Weighted cluster bounds for the infinite-U Hubbard model on a chain with hexagons and six sites per cell at n = 11/12

Spin-½ electrons move on an infinite one-dimensional lattice with sites A, B, C, D, E and F in each cell, and the operators c are projected so that no site is doubly occupied. Each cell's bonds, with the far end's cell offset in brackets, are of three types:
  α: A–B, A–C, D–F, D–E(1)
  β: A–D
  γ: B–E, F–C(1)
Coordination numbers are 3 for A and D, and 2 for B, C, E and F.

  H = −Σ_bonds t T_ij,

with T_ij = Σ_σ (c†_iσ c_jσ + h.c.) and n_i = n_i↑ + n_i↓. Here t = 1. There are n = 11/12 electrons per site, or 11/2 per cell, and e is the ground-state energy per site. How well do clusters of 2 to 10 sites bound e from below?

Bounds are rounded outwards (lower ones down, upper ones up), and levels are rounded down unless marked “about”; a tiny safety margin can shift even round values. Unless stated otherwise, gaps and percentages come from the printed numbers.

Single bonds. Sharing each site's terms equally among its bonds writes H − μ Σ n_i, with μ = 2.5, as a sum of two-site operators h.
  α, 4 per cell (1 = A, 2 = B): h = −T_12 − (5/6) n_1 − 1.25 n_2. With N = 0 to 2 electrons the lowest levels are 0, −25/24 − (1/24)√601 ≥ −2.0632 and −25/12.
  β, 1 per cell (1 = A, 2 = D): h = −T_12 − (5/6)(n_1 + n_2). The levels are 0, −11/6 and −5/3.
  γ, 2 per cell (1 = B, 2 = E): h = −T_12 − 1.25(n_1 + n_2). The levels are 0, −2.25 and −2.5.
A cell has ⟨Σ n_i⟩ = 5.5, so e ≥ [4 × (−2.0834) − 1.8334 + 2 × (−2.5) + 2.5 × 5.5]/6 ≥ −0.2362.

Upper bounds come from trial states. Uncorrelated sites, filled at random, have energy 0. A Fermi sea with one fixed spin direction on each site (a net spin of 0.46 per site) gives e ≤ −0.19620. Matrix-product states of bond dimension 16, 40 and 100 give e ≤ −0.19618, −0.19620 and −0.19623. A gap is the distance from a lower bound to −0.19623, relative to the energy 0.19623 gained over the uncorrelated sites.

Anderson's clusters. Averaging a ground state over the lattice's symmetries keeps its energy and gives equivalent terms equal means. The equivalent sites are A ~ D and B ~ C ~ E ~ F. So if a cluster operator h has the same total coefficient, for each type of term, as one cell of H − μ Σ n_i, then 6e − 5.5μ = ⟨h⟩, which is at least the lowest level λ of h over all sectors of particle number and Sᶻ. Each bound has its own best μ, and a cluster's means refer to a mixture of the lowest states of h with the right density. Several clusters (I, II, …) may share h, and then their λ add. In equal sharing, each of them counts once for every symmetric copy that it has per cell. The table gives the lower bound on e when each total is shared equally, and when the shares are optimized. Sites are named by position, so B1 is site B of cell 1.
row | sites | shape | bonds | largest sector | equal weights | optimized | gap | seconds
(a) | A0 B0 E0; A0 B0 D0 | path; path | 1α 1γ; 1α 1β | 6 | −0.21651 | −0.20119 | 2.5% | <0.1
(b) | A0 B0 D0 E0 | path | 1α 1β 1γ | 12 | −0.26219 | −0.20119 | 2.5% | <0.1
(c) | A0 B0 C0 D0 E0 | tree | 2α 1β 1γ | 30 | −0.23783 | −0.20119 | 2.5% | <0.1
(d) | A0 D0 F0 B1 C1 E1 | tree | 2α 1β 2γ | 90 | −0.26219 | −0.20119 | 2.5% | <0.1
(e) | A0 D0 F0 A1 B1 C1 E1 | 6-ring, one dangling site | 4α 1β 2γ | 210 | −0.21191 | −0.20119 | 2.5% | 0.1
(f) | A0 D0 F0 A1 B1 C1 D1 E1 | 6-ring, two dangling sites | 4α 2β 2γ | 560 | −0.22578 | −0.20119 | 2.5% | 0.2
(g) | A0 B0 C0 D0 F0 A1 B1 C1 E1 | 6-ring, three dangling sites | 6α 1β 2γ | 1680 | −0.21861 | −0.20119 | 2.5% | 0.6
(h) | A0 B0 C0 D0 E0 F0 A1 B1 C1 E1 | 6-ring, four dangling sites | 6α 1β 3γ | 4200 | −0.21939 | −0.20119 | 2.5% | 5
(i) | A0 B0 C0 D0 F0 A1 B1 C1 D1 E1 | 6-ring, four dangling sites | 6α 2β 2γ | 4200 | −0.22518 | −0.20119 | 2.5% | 2
With equal weights (b), (c), (d), (f), (g), (h) and (i) each lose to some smaller cluster. Optimized, (a) with 3 sites beats every equal-weight row. Once optimized, all rows tie.

Number the sites as listed, from 1. Row (a) has bonds α 12, γ 23 in I and α 12, β 13 in II. In its certificate, at μ = 2.414, h is the sum over rows of the coefficient times the average of the operators.
operators | equal share | mean at equal shares (uncertified) | optimized coefficient, rounded
T_ij on α bonds, total −4:
  I: T_12 | 1/2 | 0.23 | −2.005
  II: T_12 | 1/2 | 0.21 | −1.995
n_i on A and D, total −4.828:
  I: n_1 | 1/3 | 0.87 | −1.418
  II: n_1 | 1/3 | 0.82 | −2.41
  II: n_3 | 1/3 | 0.94 | −1
n_i on B, C, E and F, total −9.656:
  I: n_2 | 1/3 | 0.90 | −4.835
  I: n_3 | 1/3 | 0.97 | −2
  II: n_2 | 1/3 | 0.94 | −2.821
The terms that leave no choice add −2 T_23 on I; −T_13 on II.
With 0, 1, 2, … electrons the lowest levels are about 0.00, −6.51, −8.253, −8.253 on I; 0.00, −4.75, −6.231, −6.231 on II. The proved minima give e ≥ [−8.25301 − 6.23135 + 2.414 × 5.5]/6 ≥ −0.20123. A separate certificate, not shown, has less rounded coefficients, and its own minima over all particle numbers give −0.20119. Equal weights let ⟨n_3⟩ in II exceed ⟨n_1⟩ in II by 0.12, and the optimum brings both to about 0.88.

Reweighting (a) gains 0.01532, or 76% of its gap at equal weights. By the unrounded bounds of separate runs, reweighting only n_i gives over 99% of that gain and only T_ij gives under 1%.

The gap 0.00496 of (a) splits among the terms of H by the difference of their uncertified means:
term | coefficient per site | mean in the bound | in the best trial state | part of the gap
T_ij on α bonds | −2/3 | 0.17678 | 0.17360 | 0.00212
T_ij on β bonds | −1/6 | 0.25001 | 0.24155 | 0.00141
T_ij on γ bonds | −1/3 | 0.12500 | 0.12072 | 0.00143

Result: −0.20119 ≤ e ≤ −0.19623, a gap of 2.5%. The lower bound comes from the separate certificate for row (a).